Bound states of a waveguide junction with four leads

· · · · · · · ↑ · ·
↑ · · · ↑ · A B · ·
C D · · E F G H I ·
J K L M N O · · P →
· Q · R · · · · · ·

The lettered columns are 2, 2, 1, 1, 2, 1, 2, 1 and 1 wide, and the rows, from the top, 1, 2, 2 and 2 high. Each arrow continues its row or column to infinity. With hard walls, bound the eigenvalues λₙ of −∇² below the continuum.

Bounds are rounded outwards (lower ones down, upper ones up). Gaps and binding energies come from the printed numbers.

The leads are 1 and 2 wide, so the continuum's edge is π²/4 = 2.467401. Cutting off the leads and separating these pieces, with Neumann conditions on all sides that aren't entirely wall, can only lower any level that lies below the edge:

piece | size | hard on | levels/π²
A | 2×1 | left, top | too high: (1/4)² + (1/2)² = 5/16
B | 1×1 | right | too high: (1/2)² + 0 = 1/4
CD | 4×2 | left, right | (1/4)² + 0 = 1/16; too high: (1/2)² + 0 = 1/4
EFGHI | 7×2 | left, right | (1/7)² + 0 = 1/49; (2/7)² + 0 = 4/49; (3/7)² + 0 = 9/49; too high: (1/7)² + (1/2)² = 53/196
JKLMNO | 9×2 | left, right | (1/9)² + 0 = 1/81; (2/9)² + 0 = 4/81; (1/3)² + 0 = 1/9; (4/9)² + 0 = 16/81; too high: (1/9)² + (1/2)² = 85/324
P | 1×2 | left, bottom | too high: (1/2)² + (1/4)² = 5/16
Q | 2×2 | left, right, bottom | too high: (1/2)² + (1/4)² = 5/16
R | 1×2 | left, right, bottom | too high: 1 + (1/4)² = 17/16

With eight values below 1/4, at most eight levels lie there. Hard walls around ABGH (3×3, with 2/9), CDJK (4×4, with 1/8) and EFNO (3×4, with 25/144) prove at least three.

Cut each lead off. A hard wall at the cut raises the levels. A Robin wall with the coefficient κ = √(t − ε), where t is that lead's threshold, can only lower any level that lies below the energy ε. With ε at the edge, finite elements (Lehmann–Goerisch from below, Ritz from above) bracket the count:

lead kept, in widths | Robin levels ≥ | hard levels ≤ | count | time
0 | 0.9990, 1.238, 1.766, 1.919, 2.374, 2.822 | 1.083, 1.414, 1.792, 2.171, 2.676 | 4 to 5 | 0.6 s
1/2 | 1.042, 1.323, 1.771, 2.006, 2.413, 2.744 | 1.050, 1.342, 1.775, 2.065, 2.543 | 4 to 5 | 0.7 s
3/2 | 1.045, 1.331, 1.772, 2.030, 2.427, 2.594 | 1.046, 1.333, 1.773, 2.036, 2.472 | 4 to 5 | 0.9 s

Putting ε at each level gives the lower bounds below, and trial tails that decay at the rate κ give the upper ones. Binding is the edge minus the upper bound.

n | widest lead's κ | lower | upper | binding/edge | gap/binding
1 | 1.192 | 1.04589 | 1.04592 | 57.6% | 0.0021%
2 | 1.065 | 1.33206 | 1.33210 | 46.0% | 0.0035%
3 | 0.8333 | 1.77276 | 1.77283 | 28.1% | 0.010%
4 | 0.6588 | 2.03314 | 2.03319 | 17.6% | 0.012%
5 | 0.1645 | 2.44017 | 2.44030 | 1.10% | 0.48%

So exactly five levels lie below the edge, and the hard walls miss one. The maps give the trial probabilities in percent (uncertified), with the sign of ψ, or ± where both signs matter.

n = 1, with 1% in the leads:
 ·  ·  ·  ·  ·  · <1 <1  ·
21 21  ·  · <1 <1 <1 <1 <1
20 35  1 <1 <1 <1  ·  · <1
 ·  1  · <1  ·  ·  ·  ·  ·

n = 2, with 2% in the leads:
  ·   ·   ·   ·   ·   ·  +1  <1   ·
 <1  <1   ·   · +37 +15  +7  +1  <1
 <1  <1  <1  +2 +29  +6   ·   ·  <1
  ·  <1   ·  <1   ·   ·   ·   ·   ·

n = 3, with under 1% in the leads:
  ·   ·   ·   ·   ·   · +10  +3   ·
 <1  <1   ·   ·  −3  ±2 +52 +19  +2
 <1  <1  <1  −1  −7  −1   ·   ·  <1
  ·  <1   ·  <1   ·   ·   ·   ·   ·

n = 4, with 6% in the leads:
  ·   ·   ·   ·   ·   ·  <1  <1   ·
−29  ±5   ·   ·  −1  <1  <1  <1  <1
 ±3 +36  +9  +3  ±1  <1   ·   ·  <1
  ·  +7   ·  <1   ·   ·   ·   ·   ·

n = 5, with 39% in the leads:
  ·   ·   ·   ·   ·   ·  <1  <1   ·
 +2  <1   ·   · −15  −4  ±1  +1  <1
 −1  −2  +3 +10 +21  +1   ·   ·  <1
  ·  <1   ·  <1   ·   ·   ·   ·   ·